Counting the bound states of the well r e^(−r) + 4e^(−2r)

In the continuum in three dimensions, H = −∇² + V(r) (ħ = 1, mass ½), with V(r) = −60(r e^(−r) + 4e^(−2r)). For E = 0, −10 and −40, limit the number N(ℓ) of levels below E with angular momentum ℓ, and the total Σ(2ℓ + 1)N(ℓ).

Limits and their constants are rounded outwards to the digits shown (lower ones down, upper ones up), before being turned into whole counts. The tables' limits and the percentages come from the printed numbers.

In t = ln r, N(ℓ) counts the levels of −d²/dt² − q below −λ², where λ = ℓ + ½ and q = r²(E − V). At E = 0, q = 60r²(r + 4e^(−r))e^(−r), which peaks at r ≈ 2.6. As q ≤ 87.31 ≤ 9.5², only ℓ ≤ 8 can count (Hardy). Each nodal interval needs its own share of ∫q₊^p dt, where q₊ = max(q, 0) (Bargmann for p = 1, otherwise Glaser–Martin–Grosse–Thirring):
∫q₊ dt = 180, times 1/2, gives N ≤ 90.00/λ
∫q₊² dt = 98500/9 ≈ 10944, times 3/16, gives N ≤ 2053/λ³
∫q₊⁴ dt ≈ 5.8024×10⁷, times 945/8192, gives N ≤ 6694000/λ⁷
∫√q₊ dt ≈ 27.873, times 2/π, gives N ≤ 17.75, as V is monotonic (Calogero–Cohn)
Solvable wells in t, with y ∝ r^b, give both limits. Morse's c + A(2y − y²) has ⌈(√A − √(λ² − c))/|b| − ½⌉ levels. Pöschl and Teller's c + Ay/(1 + y)² has ⌈(√(A + b²/4) − 2√(λ² − c))/b − ½⌉ levels. A negative count means none. Interval arithmetic proves:
(a) Aimed at ℓ = 6, y = (r/2.6)^(2/3) allows q ≥ −54.8 + 140(2y − y²), so N ≥ ⌈17.248 − 3√(λ² + 54.8)/2⌉.
(b) Aimed at ℓ = 0, y = (r/2.9)^(3/4) allows q ≥ −17.13 + 91(2y − y²), so N ≥ ⌈12.219 − 4√(λ² + 17.13)/3⌉.
(c) Aimed at ℓ = 6, y = (r/2.3)² allows q ≤ 15.49 + 308y/(1 + y)², so N ≤ ⌈8.290 − √(λ² − 15.49)⌉ for λ² > 15.49.
(d) Aimed at ℓ = 0, y = (r/2.5)^(3/2) allows q ≤ 356y/(1 + y)², so N ≤ ⌈12.089 − 4λ/3⌉.
The table has the three integral limits that depend on λ, which are to be rounded down, and the lettered ones, which are to be rounded up. Then come the range that all the limits prove, Calogero and Cohn's included, and the true N from a validated node count.
ℓ | p=1 | p=2 | p=4 | (a) | (b) | (c) | (d) | proved | N
0 | 180 | 16500 | 857000000 | 6.11 | 6.66 | none | 11.43 | 7–12 | 9
1 | 60.0 | 609 | 392000 | 5.91 | 6.34 | none | 10.09 | 7–11 | 8
2 | 36.0 | 132 | 11000 | 5.52 | 5.77 | none | 8.76 | 6–9 | 7
3 | 25.8 | 47.9 | 1050 | 4.96 | 4.99 | none | 7.43 | 5–8 | 6
4 | 20.0 | 22.6 | 180 | 4.25 | 4.06 | 6.11 | 6.09 | 5–7 | 5
5 | 16.4 | 12.4 | 43.97 | 3.41 | 3.04 | 4.45 | 4.76 | 4–5 | 4
6 | 13.9 | 7.48 | 13.7 | 2.47 | 1.94 | 3.12 | 3.43 | 3–4 | 3
7 | 12.0 | 4.87 | 5.02 | 1.44 | 0.79 | 1.91 | 2.09 | 2 | 2
8 | 10.6 | 3.35 | 2.09 | 0.34 | −0.39 | 0.76 | 0.76 | 1 | 1
The total, 285, is bracketed by 7 + 21 + 30 + 35 + 45 + 44 + 39 + 30 + 17 = 268 and 12 + 33 + 45 + 56 + 63 + 55 + 52 + 30 + 17 = 363. For ℓ ≤ 8, Bargmann alone allows 1590, and all the integrals 742. Numerically, as λ rises from ½, N drops at λ ≈ 0.675, 1.963, 3.119, 4.188, 5.196, 6.156, 7.081, 7.984 and 8.890. These have Σλ ≈ 45.252 and Σλ³ ≈ 2051.8, which are 50% and 99.9% of their Lieb–Thirring limits, 90.00 and 2053.

At E = −10, q = 10r²(−1 + 6r e^(−r) + 24e^(−2r)), which peaks at r ≈ 1.4 and vanishes at 2.94. As q ≤ 49.65 ≤ 7.5², only ℓ ≤ 6 can count. The integrals are about 83.216, 2953.3, 5221000 and 16.842, so N ≤ 41.61/λ, 553.8/λ³, 602300/λ⁷ and 10.73.
(a) Aimed at ℓ = 4, y = r/1.4 allows q ≥ −12.56 + 62(2y − y²), so N ≥ ⌈7.374 − √(λ² + 12.56)⌉.
(b) Aimed at ℓ = 0, y = (r/1.6)^(5/4) allows q ≥ −1.04 + 48(2y − y²), so N ≥ ⌈5.042 − 4√(λ² + 1.04)/5⌉.
(c) Aimed at ℓ = 4, y = (r/1.3)^(5/2) allows q ≤ 11.24 + 168y/(1 + y)², so N ≤ ⌈4.709 − 4√(λ² − 11.24)/5⌉ for λ² > 11.24.
(d) Aimed at ℓ = 0, y = (r/1.1)² allows q ≤ 0.04 + 240y/(1 + y)², so N ≤ ⌈7.263 − √(λ² − 0.04)⌉.
ℓ | p=1 | p=2 | p=4 | (a) | (b) | (c) | (d) | proved | N
0 | 83.3 | 4440 | 77100000 | 3.79 | 4.13 | none | 6.81 | 5–7 | 5
1 | 27.8 | 165 | 35300 | 3.52 | 3.59 | none | 5.78 | 4–6 | 5
2 | 16.7 | 35.5 | 987 | 3.03 | 2.88 | none | 4.78 | 4–5 | 4
3 | 11.9 | 12.92 | 93.7 | 2.39 | 2.12 | 3.91 | 3.77 | 3–4 | 3
4 | 9.25 | 6.08 | 16.2 | 1.64 | 1.35 | 2.31 | 2.77 | 2–3 | 2
5 | 7.57 | 3.33 | 3.96 | 0.83 | 0.56 | 1.23 | 1.77 | 1–2 | 1
6 | 6.41 | 2.02 | 1.23 | −0.03 | −0.23 | 0.26 | 0.77 | 0–1 | 1
The total, 103, is bracketed by 5 + 12 + 20 + 21 + 18 + 11 = 87 and 7 + 18 + 25 + 28 + 27 + 22 + 13 = 140.

At E = −40, q = 20r²(−2 + 3r e^(−r) + 12e^(−2r)), which peaks at r ≈ 0.72 and vanishes at 1.28. As q ≤ 19.65 ≤ 4.5², only ℓ ≤ 3 can count. The integrals are about 27.317, 373.07, 101230 and 9.1068, so N ≤ 13.66/λ, 69.96/λ³, 11680/λ⁷ and 5.80.
(a) Aimed at ℓ = 2, y = (r/0.72)^(5/4) allows q ≥ −3.38 + 23(2y − y²), so N ≥ ⌈3.336 − 4√(λ² + 3.38)/5⌉.
(b) Aimed at ℓ = 0, y = (r/0.76)^(3/2) allows q ≥ −0.21 + 19(2y − y²), so N ≥ ⌈2.405 − 2√(λ² + 0.21)/3⌉.
(c) Aimed at ℓ = 2, y = (r/0.63)³ allows q ≤ 3.13 + 76y/(1 + y)², so N ≤ ⌈2.449 − 2√(λ² − 3.13)/3⌉ for λ² > 3.13.
(d) Aimed at ℓ = 0, y = (r/0.52)^(5/2) allows q ≤ 0.18 + 108y/(1 + y)², so N ≤ ⌈3.687 − 4√(λ² − 0.18)/5⌉.
ℓ | p=1 | p=2 | p=4 | (a) | (b) | (c) | (d) | proved | N
0 | 27.4 | 560 | 1500000 | 1.81 | 1.95 | none | 3.48 | 2–4 | 3
1 | 9.11 | 20.8 | 684 | 1.43 | 1.35 | none | 2.54 | 2–3 | 2
2 | 5.47 | 4.48 | 19.2 | 0.85 | 0.71 | 1.28 | 1.72 | 1–2 | 1
3 | 3.91 | 1.64 | 1.82 | 0.17 | 0.05 | 0.44 | 0.91 | 1 | 1
The total, 21, is bracketed by 2 + 6 + 5 + 7 = 20 and 4 + 9 + 10 + 7 = 30.